Ground-state bootstrap of a loop of three Josephson junctions

Superconducting islands 1 and 2 and the ground, 0, are joined by the junctions 1–0, 1–2 and 2–0. A junction of the default area, 1, has capacitance C and Josephson energy 15, in units of e²/2C. A further capacitance 2C joins each of 1–0 and 2–0. H = 4nᵀc⁻¹n + V, where c is the capacitance matrix in units of C, nⱼ = −i ∂/∂φⱼ counts Cooper pairs, with no cut-off, and
  V = −15 cos φ₁ − 15 cos φ₂ − 15 cos(φ₁ − φ₂).
Bound the ground energy E₀ on both sides.

Bounds, including derived ones, are rounded outwards (lower ones down, upper ones up). Gaps and growth factors come from the printed numbers, and keep two significant digits.

Here c = [4, −1; −1, 4], so the charging energy is (16n₁² + 8n₁n₂ + 16n₂²)/15. The ground state is invariant under (φ₁, φ₂) → (−φ₁, −φ₂) and (φ₁, φ₂) → (φ₂, φ₁). For an angle θ, write i[H, θ] = 2κm with [θ, m] = i, and V′ = i[m, V]. The stationarity of m sin tθ is the recursion 2κt⟨m cos tθ m⟩ = ⟨V′ sin tθ⟩ − ½κt³⟨cos tθ⟩. For instance, at t = 1:
  θ = φ₁: κ = 16/15, m = n₁ + 0.25n₂, V′ = 15 sin φ₁ + 3.75 sin φ₂ + 11.25 sin(φ₁ − φ₂)
    ⟨m cos θ m⟩ = (900 − 64⟨cos φ₁⟩ + 675⟨cos φ₂⟩ − 900⟨cos 2φ₁⟩ − 225⟨cos(φ₁ + φ₂)⟩ + 225⟨cos(φ₁ − φ₂)⟩ − 675⟨cos(2φ₁ − φ₂)⟩)/256
  θ = φ₁ − φ₂: κ = 1.6, m = 0.5n₁ − 0.5n₂, V′ = 7.5 sin φ₁ − 7.5 sin φ₂ + 15 sin(φ₁ − φ₂)
    ⟨m cos θ m⟩ = (150 + 75⟨cos φ₁⟩ + 75⟨cos φ₂⟩ − 16⟨cos(φ₁ − φ₂)⟩ − 75⟨cos(2φ₁ − φ₂)⟩ − 75⟨cos(φ₁ − 2φ₂)⟩ − 150⟨cos(2φ₁ − 2φ₂)⟩)/64

For a real periodic F, H is the local energy ε = (H exp F)/exp F plus a positive form in the operators ∂ⱼ − ∂ⱼF. Take
  F = 2.3 cos φ₁ + 2.3 cos φ₂ + 1.4 cos(φ₁ − φ₂)
  ∂₁F = −2.3 sin φ₁ − 1.4 sin(φ₁ − φ₂)
  ∂₂F = −2.3 sin φ₂ + 1.4 sin(φ₁ − φ₂)
  ε = (−2704 − 5671 cos φ₁ − 5671 cos φ₂ + 1058 cos 2φ₁ + 529 cos(φ₁ + φ₂) − 5314 cos(φ₁ − φ₂) + 1058 cos 2φ₂ + 966 cos(2φ₁ − φ₂) + 966 cos(φ₁ − 2φ₂) + 588 cos(2φ₁ − 2φ₂))/375
A sum of squares proves ε ≥ −38.03, so E₀ ≥ −38.03. With more harmonics,
  F = 2.75 cos φ₁ + 2.75 cos φ₂ − 0.07 cos 2φ₁ + 2.12 cos(φ₁ − φ₂) − 0.07 cos 2φ₂ − 0.18 cos(2φ₁ − φ₂) − 0.18 cos(φ₁ − 2φ₂)
  ε = (−443300 − 579420 cos φ₁ − 579420 cos φ₂ + 149950 cos 2φ₁ + 89869 cos(φ₁ + φ₂) − 441625 cos(φ₁ − φ₂) + 149950 cos 2φ₂ − 15400 cos 3φ₁ − 4354 cos(2φ₁ + φ₂) + 149950 cos(2φ₁ − φ₂) − 4354 cos(φ₁ + 2φ₂) + 149950 cos(φ₁ − 2φ₂) − 15400 cos 3φ₂ + 392 cos 4φ₁ − 43554 cos(3φ₁ − φ₂) + 196 cos(2φ₁ + 2φ₂) + 114836 cos(2φ₁ − 2φ₂) − 43554 cos(φ₁ − 3φ₂) + 392 cos 4φ₂ + 1764 cos(4φ₁ − φ₂) − 33840 cos(3φ₁ − 2φ₂) − 33840 cos(2φ₁ − 3φ₂) + 1764 cos(φ₁ − 4φ₂) + 2592 cos(4φ₁ − 2φ₂) + 3564 cos(3φ₁ − 3φ₂) + 2592 cos(2φ₁ − 4φ₂))/37500
Now ε ≥ −37.88, so E₀ ≥ −37.88.

At level L, an operator O combines products of up to L of V's exponentials, and of up to L − 1 with one nⱼ. Every state has ⟨O†O⟩ ≥ 0, and the ground state is stationary and has ⟨O†[H, O]⟩ ≥ 0 too. The least and greatest ⟨H⟩ that they allow bound E₀, by exactly checked semidefinite duals. The gap is from the lower bound to the best trial energy, relative to the zero-point energy, E₀ − min V ≈ 7.25.

L | operators | lower, from ⟨O†O⟩ alone | lower | upper | gap | seconds
1 | 9 | −38.01 | −37.99 | none | 0.033 | 0.06
2 | 33 | −37.7544 | −37.75234 | −37.40 | 3.0×10⁻⁵ | 0.1
3 | 75 | −37.752177 | −37.75212635 | −37.75121 | 7.7×10⁻⁸ | 0.8

Trial states give E₀ ≤ −37.20 (a product state) and E₀ ≤ −37.75212579 (all |nⱼ| ≤ 15). With constraints left out at level 2:

restriction | lower | distance from the best trial energy grows by
no exponential multiplies an nⱼ | −37.772 | ×93
only multiples of one term's angle | −37.75253 | ×1.9
no product of two exponentials | −37.7551 | ×14
no new operator uses φ₁ or φ₂ | −37.832 | ×370
no new operator uses φ₁ − φ₂ | −37.75262 | ×2.3

The constraints bound other means too. The last two columns are uncertified.

mean of | certified at level 2, with ⟨H⟩ ≤ the trial energy | an optimum of ⟨O†O⟩ ≥ 0 at level 1 | product state
cos φ₁ | [0.92353, 0.92356] | 0.92 | 0.93
cos(φ₁ − φ₂) | [0.90596, 0.90599] | 0.91 | 0.87
n₁² | [1.83503, 1.83529] | 1.71 | 1.78
n₁n₂ | [−0.69596, −0.69577] | −0.64 | 0 within 10⁻⁴

O = −sin φ₁ − sin φ₂ has zero mean, ⟨O[H, O]⟩ ≤ 2.299 and ⟨O²⟩ ≥ 0.375, so E₁ − E₀ ≤ 6.131 (diagonalization gives 6.074). With a flux phase of π/2 on junction 1–2 instead, level 2 and a trial state put E₀ in [−32.24408, −32.24393], higher by at least 5.50. With a flux phase of π on junction 1–2 instead, level 2 and a trial state put E₀ in [−17.554, −17.516], higher by at least 20.1. The harmonic approximation min V + ½Σω, with min V ≈ −45 and ω ≈ 6.32, 8.49, gives −37.595, which is provably too high.